Bottom of the lowest band, from local energies, in a hexagonal lattice with plane group p6

A particle in the infinite continuum has H = −∇² + V, where

V = −0.2 C₁ + 0.05 C₂ − 0.05 C₃
C₁ = cos x + cos y + cos(x − y)
C₂ = cos 2x + cos 2y + cos(2x − 2y)
C₃ = cos(3x − 2y) + cos(2x + y) + cos(x − 3y)

The coordinates are the phases bᵢ·r of the cell's reciprocal basis, so ∇² = ∂x² + ∂x∂y + ∂y², with energies in units of ħ²b₁²/2m. Reciprocal vectors G = (h, j) have integer entries, and |G|² = h² + hj + j². Bound the least energy E₀, which is measured from V's mean.

Bounds are rounded outwards (lower ones down, upper ones up). Percentages come from the printed numbers.

Term by term V ≥ −(0.2×3 + 0.05×3 + 0.05×3) = −0.9, and subdividing the cell proves V ≥ v = −0.601. To improve on E₀ ≥ −0.601, write H = (∇ + ∇S)†·(∇ + ∇S) + ε, with S real and periodic. Here ε = V + ∇²S − |∇S|² is the local energy of exp(−S). The first term is nonnegative and annihilates exp(−S), so min ε ≤ E₀ ≤ max ε (Barta).

Build S from C₁, C₂ and C₃. Each symmetrized wave C below has −∇²C = tC, so its coefficient in ∇Cᵢ·∇Cⱼ is that in CᵢCⱼ times (tᵢ + tⱼ − t)/2.

wave | t | size at most
C₁ | 1 | 3
C₂ | 4 | 3
C₃ | 7 | 3
C₄ = cos(2x − y) + cos(x − 2y) + cos(x + y) | 3 | 3
C₅ = cos(3x − y) + cos(2x − 3y) + cos(x + 2y) | 7 | 3
C₆ = cos 3x + cos 3y + cos(3x − 3y) | 9 | 3
C₇ = cos(4x − 2y) + cos(2x − 4y) + cos(2x + 2y) | 12 | 3
C₈ = cos(4x − y) + cos(3x − 4y) + cos(x + 3y) | 13 | 3
C₉ = cos(4x − 3y) + cos(3x + y) + cos(x − 4y) | 13 | 3
C₁₀ = cos 4x + cos 4y + cos(4x − 4y) | 16 | 3
C₁₁ = cos(5x − 2y) + cos(3x − 5y) + cos(2x + 3y) | 19 | 3
C₁₂ = cos(5x − y) + cos(4x − 5y) + cos(x + 4y) | 21 | 3
C₁₃ = cos(5x − 4y) + cos(4x + y) + cos(x − 5y) | 21 | 3
C₁₄ = cos(6x − 4y) + cos(4x + 2y) + cos(2x − 6y) | 28 | 3

C₁² = 3/2 + C₁ + C₄ + (1/2) C₂, so |∇C₁|² = 3/2 + (1/2) C₁ − (1/2) C₄ − (1/2) C₂
C₁C₂ = (1/2) C₁ + C₄ + (1/2) C₅ + (1/2) C₃ + (1/2) C₆, so ∇C₁·∇C₂ = C₁ + C₄ − (1/2) C₅ − (1/2) C₃ − C₆
C₁C₃ = (1/2) C₄ + (1/2) C₂ + (1/2) C₅ + (1/2) C₆ + (1/2) C₇ + (1/2) C₉, so ∇C₁·∇C₃ = (5/4) C₄ + C₂ + (1/4) C₅ − (1/4) C₆ − C₇ − (5/4) C₉
C₂² = 3/2 + C₂ + C₇ + (1/2) C₁₀, so |∇C₂|² = 6 + 2 C₂ − 2 C₇ − 2 C₁₀
C₂C₃ = (1/2) C₁ + (1/2) C₄ + (1/2) C₆ + (1/2) C₈ + (1/2) C₁₁ + (1/2) C₁₃, so ∇C₂·∇C₃ = (5/2) C₁ + 2 C₄ + (1/2) C₆ − (1/2) C₈ − 2 C₁₁ − (5/2) C₁₃
C₃² = 3/2 + C₃ + C₁₂ + (1/2) C₁₄, so |∇C₃|² = 21/2 + (7/2) C₃ − (7/2) C₁₂ − (7/2) C₁₄

For S = s₁C₁ + s₂C₂ + s₃C₃, ε has mean −1.5 s₁² − 6 s₂² − 10.5 s₃², and its terms include C₁ times −0.2 − s₁ − 0.5 s₁² − 2 s₁s₂ − 5 s₂s₃, C₂ times 0.05 − 4 s₂ + 0.5 s₁² − 2 s₁s₃ − 2 s₂² and C₃ times −0.05 − 7 s₃ + s₁s₂ − 3.5 s₃².

The coefficients −0.2, 0.0125 and −1/140 would make ∇²S cancel V. Tuned for a term-by-term estimate, S = −0.21 C₁ + 0.017 C₂ − 0.008 C₃ gives
ε = −0.068556 − 0.00423 C₁ + 0.000112 C₂ + 0.002206 C₃ + 0.025534 C₄ − 0.00441 C₅ − 0.006164 C₆ + 0.003938 C₇ − 0.000136 C₈ + 0.0042 C₉ + 0.000578 C₁₀ − 0.000544 C₁₁ + 0.000224 C₁₂ − 0.00068 C₁₃ + 0.000224 C₁₄.
The waves add up to at most 0.15954 in size, so E₀ ≥ −0.2281.

Tuned for the true minimum, S = −0.18 C₁ + 0.014 C₂ − 0.006 C₃ gives
ε = −0.050154 − 0.03074 C₁ + 0.007648 C₂ − 0.010646 C₃ + 0.018876 C₄ − 0.00306 C₅ − 0.004416 C₆ + 0.002552 C₇ − 0.000084 C₈ + 0.0027 C₉ + 0.000392 C₁₀ − 0.000336 C₁₁ + 0.000126 C₁₂ − 0.00042 C₁₃ + 0.000126 C₁₄.
At (0, 0), ε ≈ −0.1020, and subdivision proves −0.1021 ≤ ε ≤ 0.052 everywhere.

Since min ε is concave in S, it can be maximized numerically, and then proved by subdivision. The listed waves join S in order of their terms' sizes in the last ε above. The shortfall is measured from the upper end of −0.0684815 ≤ E₀ ≤ −0.0684814, which Ritz's method and a Schur complement give in 453 fully symmetric functions (the ground state is positive, so it has that symmetry).

waves in S | rounded coefficients of C₁, C₂, C₃ | E₀ ≥ | relative shortfall | time
C₁, C₂ and C₃ | −0.18, 0.015, −0.006 | −0.1007 | 47% | 32 ms
+ C₄, C₆ | −0.20, 0.017, −0.007 | −0.0844 | 23% | 51 ms
+ C₅, C₇, C₉ | −0.21, 0.016, −0.008 | −0.0718 | 4.8% | 62 ms
+ C₈, C₁₀, C₁₁, C₁₂, C₁₃, C₁₄ | −0.21, 0.017, −0.008 | −0.0701 | 2.4% | 0.2 s
+ 14 more from the previous row's ε | −0.21, 0.017, −0.008 | −0.068496 | 0.021% | 0.5 s

The dual of the first row minimizes the energy over densities subject only to the uncertainty relation ⟨−∇²⟩ ≥ (1/4) ⟨C₁⟩²/⟨3/2 + (1/2) C₁ − (1/2) C₄ − (1/2) C₂⟩ and those for other mixtures of C₁, C₂ and C₃. These means are uncertified:

mean of | relaxed density | ground state
C₁ | 0.90 | 0.71
C₂ | −0.21 | 0.03
C₃ | −0.11 | 0.02
−∇² | 0.084 | 0.072

Second-order perturbation theory gives −0.2²×(3/2)/1 − 0.05²×(3/2)/4 − 0.05²×(3/2)/7 ≈ −0.06147, which is provably too high, by about 10% of |E₀|.